First stop band for sound in a laminate of six layers

Longitudinal waves cross an infinite laminate of period 1, obeying −(p u′)′ = λ w u with λ = (2πν)². Its layers have thicknesses d = 0.1, 0.35, 0.2, 0.25, 0.05 and 0.05, moduli p = 10, 1, 50, 4, 50 and 1, and densities w = 1, 8, 1, 2, 8 and 1.5. Bound the frequencies ν₁ and ν₂ at the edges of the first gap.

Bounds are rounded outwards (lower ones down, upper ones up). Percentages come from the printed numbers, and those after “at least” are rounded down.

The edges are the two lowest antiperiodic eigenvalues λⱼ = 1/xⱼ, and by Hadamard's theorem the period's transfer matrix has (2 + tr T)/4 = Π(1 − λxⱼ). A layer with r = d/p, m = wd and φ² = λrm multiplies (u, pu′) by [[cos φ, r sin φ/φ], [−λm sin φ/φ, cos φ]]. The running product T is a power series with exact rational coefficients, shown here cut short and rounded:

through layer | r | m | T₁₁ | T₁₂ | T₂₁ | T₂₂
1 | 0.01 | 0.1 | 1 − 0.0005λ + 4.1667×10⁻⁸λ² | 0.01 − 1.6667×10⁻⁶λ | −0.1λ + 1.6667×10⁻⁵λ² | 1 − 0.0005λ + 4.1667×10⁻⁸λ²
2 | 0.35 | 2.8 | 1 − 0.5255λ + 0.045984λ² | 0.36 − 0.062243λ | −2.9λ + 0.50775λ² | 1 − 0.5185λ + 0.044840λ²
3 | 0.004 | 0.2 | 1 − 0.5375λ + 0.048227λ² | 0.364 − 0.064462λ | −3.1λ + 0.61404λ² | 1 − 0.5909λ + 0.057505λ²
4 | 0.0625 | 0.5 | 1 − 0.746875λ + 0.096053λ² | 0.4265 − 0.10741λ | −3.6λ + 0.93383λ² | 1 − 0.788525λ + 0.099958λ²
5 | 0.001 | 0.4 | 1 − 0.750675λ + 0.097136λ² | 0.4275 − 0.10828λ | −4λ + 1.2333λ² | 1 − 0.959325λ + 0.14309λ²
6 | 0.05 | 0.075 | 1 − 0.95255λ + 0.16034λ² | 0.4775 − 0.15708λ | −4.075λ + 1.2972λ² | 1 − 0.99326λ + 0.15303λ²

The full, unrounded product has
(2 + tr T)/4 ≈ 1 − 0.486453 λ + 0.0783412 λ² − 0.00500546 λ³ + 0.000169810 λ⁴ − 3.55037×10⁻⁶ λ⁵ + …

The xⱼ are the Green's operator's eigenvalues, all positive, and Newton's identities give its traces sₙ = Σ xⱼⁿ:
s₁ = Σr Σm/4 = 0.4775×4.075/4 = 0.486453125
s₂ ≈ 0.486453 s₁ − 0.0783412 × 2 ≈ 0.0799542
s₃ ≈ 0.486453 s₂ − 0.0783412 s₁ + 0.00500546 × 3 ≈ 0.0158010
s₄ ≈ 0.486453 s₃ − 0.0783412 s₂ + 0.00500546 s₁ − 0.000169810 × 4 ≈ 0.00317842
s₅ ≈ 0.486453 s₄ − 0.0783412 s₃ + 0.00500546 s₂ − 0.000169810 s₁ + 3.55037×10⁻⁶ × 5 ≈ 0.000643637

Since x₁ ≤ s₁, ν₁ ≥ 0.228 (Lyapunov, Krein). The ratio sₙ/sₙ₋₁ bounds x₁ from below, being a weighted mean of the xⱼ. Likewise the roots of (s₃ − xs₂)(s₅ − xs₄) = (s₄ − xs₃)² are Ritz values, and bound x₁ and x₂ from below. From these s₂ to s₅, x² − 0.27809x + 0.015204 ≈ 0, so x₁ ≥ 0.20330 and x₂ ≥ 0.0747. Each leaves less of s₅ for the other: x₁⁵ + x₂⁵ ≤ s₅, with x₂ ≤ x₁, gives x₁ ≤ 0.22984 and x₂ ≤ 0.197. The exact traces confirm all four. Without rounding, in terms of ν = 1/(2π√x), and ending at other traces, against a true gap of about 0.02794 (uncertified, from the roots of 2 + tr T):

last trace | ν₁ | ν₂ | share of the gap proved
1 | ≥ 0.228 | ≥ 0.322 | none
2 | [0.299, 0.393] | ≥ 0.355 | none
3 | [0.317, 0.359] | ≥ 0.356 | none
4 | [0.326, 0.355] | [0.357, 1.218] | 7.16%
5 | [0.331, 0.353] | [0.358, 0.582] | 17.9%
6 | [0.338, 0.350] | [0.362, 0.400] | 42.9%
7 | [0.3437, 0.3456] | [0.3698, 0.3755] | 86.6%
8 | [0.34453, 0.34474] | [0.37218, 0.37292] | 98.2%
9 | [0.344618, 0.344640] | [0.372520, 0.372611] | 99.8%

Nine traces take 44 ms and forbid 0.344640 < ν < 0.372520, a band 7.8% as wide as its central frequency. By their upper bounds, the two edges supply at least 43% and 37% of s₁, and 61% and 38% of s₃. The travel time is Σ√(rm) ≈ 0.0316 + 0.990 + 0.0283 + 0.177 + 0.0200 + 0.0612, so Bragg's condition gives ν ≈ 0.382, above the gap.